Rydberg blockade on a 16-site patch of the square lattice, at detuning Δ = 1

16 atoms sit on a square grid of spacing 1 (dots are empty):
  .  1  2  3  4
  5  6  7  .  8
  9 10 11 12  .
 13  . 14  .  .
 15 16  .  .  .
A radius of 1.6 blockades 34 pairs. No such pair may be doubly excited. In units of half the Rabi frequency, H = −Σ σˣᵢ − Δk on the allowed configurations, where k counts excited atoms and Δ = 1. Bound the lowest energy E₀.

Bounds, including those on Hψ/ψ, ⟨k⟩ and the cliques' levels, are rounded outwards (lower ones down, upper ones up). Widths come from the printed bounds.

Keeping the blockade only inside the cliques {1,2,7}, {3,4,8}, {5,6,9,10}, {11,12,14}, {13,15,16} enlarges the space, which can only lower the energy. Each clique is then a superatom whose drive grows as √size, with lowest level −(1 + √(1 + 4×4))/2 > −2.562 and −(1 + √(1 + 4×3))/2 > −2.303, so E₀ ≥ −2.562 − 4×2.303 = −11.774.

Off-diagonal elements are ≤ 0, so E₀ ≥ min Hψ/ψ for any ψ > 0 (Barta). The N(k) configurations with k excitations leave at most F(k) atoms free to be excited. Take ψ = 0.72ᵏ. Then Hψ/ψ (last column) is lowest for an excited set that leaves the most free:
k | N | such a set | its free atoms | F | −k/0.72 − k − 0.72F ≥
0 | 1 | {} | {1…16} | 16 | −11.52
1 | 16 | {4} | {1,2,5,6,7,9…16} | 13 | −11.75
2 | 86 | {4,15} | {1,2,5,6,7,9,10,11,12,14} | 10 | −11.98
3 | 193 | {1,9,15} | {3,4,8,11,12,14} | 6 | −11.49
4 | 174 | {1,3,9,15} | {11,12,14} | 3 | −11.72
5 | 46 | {1,3,9,11,15} | {} | 0 | −11.95
So this ψ gives E₀ ≥ −11.98. From above, ψ = 0.8ᵏ weights the rows by N×0.64ᵏ ≈ 1, 10.2, 35.2, 50.6, 29.2, 4.94. The unrounded weights give ⟨k⟩ ≥ 2.850, so E₀ ≤ −(1 + 2/0.8)⟨k⟩ ≤ −9.97.

Now let ψ be any function of k. Barta gives E₀ ≥ −11.72 if every ratio r(k) = ψ(k+1)/ψ(k) has F(k)r(k) ≤ 11.72 − k − k/r(k−1). Rounding each down:
  r(0) = 11.72/16 → 0.732
  r(1) = (11.72 − 1 − 1/0.732)/13 → 0.719
  r(2) = (11.72 − 2 − 2/0.719)/10 → 0.693
  r(3) = (11.72 − 3 − 3/0.693)/6 → 0.731
  r(4) = (11.72 − 4 − 4/0.731)/3 → 0.749
and finally 11.72 − 5 − 5/0.749 ≈ 0.044 ≥ 0. This is a tridiagonal eigenproblem with squared off-diagonals (k+1)F(k) = 16, 26, 30, 24, 15. Rayleigh's upper bound replaces F(k) by its mean (k+1)N(k+1)/N(k), giving 16, 2²×86/16 ≈ 21.5, 3²×193/86 ≈ 20.2, 4²×174/193 ≈ 14.4, 5²×46/174 ≈ 6.61.

Or each excited atom brings its own factor:
atoms | neighbours | factor | true occupation ≈
4, 15 | 4: {3,8} | 0.77 | 0.39
8, 16 | 8: {3,4,12} | 0.77 | 0.16
1, 5 | 1: {2,5,6,7} | 0.75 | 0.21
2, 9 | 2: {1,3,6,7} | 0.75 | 0.32
3, 13 | 3: {2,4,7,8} | 0.77 | 0.08
12, 14 | 12: {7,8,11,14} | 0.76 | 0.19
11 | 11: {6,7,10,12,14} | 0.75 | 0.21
6 | 6: {1,2,5,7,9,10,11} | 0.27 | 0.01
7, 10 | 7: {1,2,3,6,10,11,12} | 0.74 | 0.05
Of the 516 configurations, none is worse than the first of these three:
  none excited, all free: −5×0.75 − 6×0.77 − 0.27 − 2×0.74 − 2×0.76 ≥ −11.640
  {4} excited, {1,2,5,6,7,9…16} free: −1 − 1/0.77 − 5×0.75 − 0.27 − 2×0.74 − 2×0.76 − 3×0.77 ≥ −11.629
  {4,6,12} excited, {13,15,16} free: −3 − 1/0.77 − 1/0.27 − 1/0.76 − 3×0.77 ≥ −11.629
So E₀ ≥ −11.640, against −11.98 with one factor.

Barta's and Rayleigh's bounds, each optimized separately, with parameters counted after symmetry and widths relative to the 5.3284 that driving provably gains below −5:
  ψ(k), from the two tridiagonal eigenvalues (5 parameters): [−11.7116, −10.0162], 32%
  a factor per excited atom (9 parameters): [−11.6136, −10.2531], 26%
  × a function of k (13 parameters): [−11.3459, −10.2649], 20%
  × a factor per free atom (21 parameters): [−10.5746, −10.3212], 4.8%
  × pair factors at distance 2 in the blockade graph (38 parameters, 0.1 s): [−10.4832, −10.3237], 3.0%
  eigenvector (all 516 configurations): [−10.3285, −10.3284]

Eigenvectors also give E₀ ≥ −9.5995 at Δ = 0.75 and −11.1146 at 1.25. By concavity in Δ, the ground state's ⟨k⟩ lies between 4(10.3284 − 9.5995) = 2.9156 and 4(11.1146 − 10.3284) = 3.1448.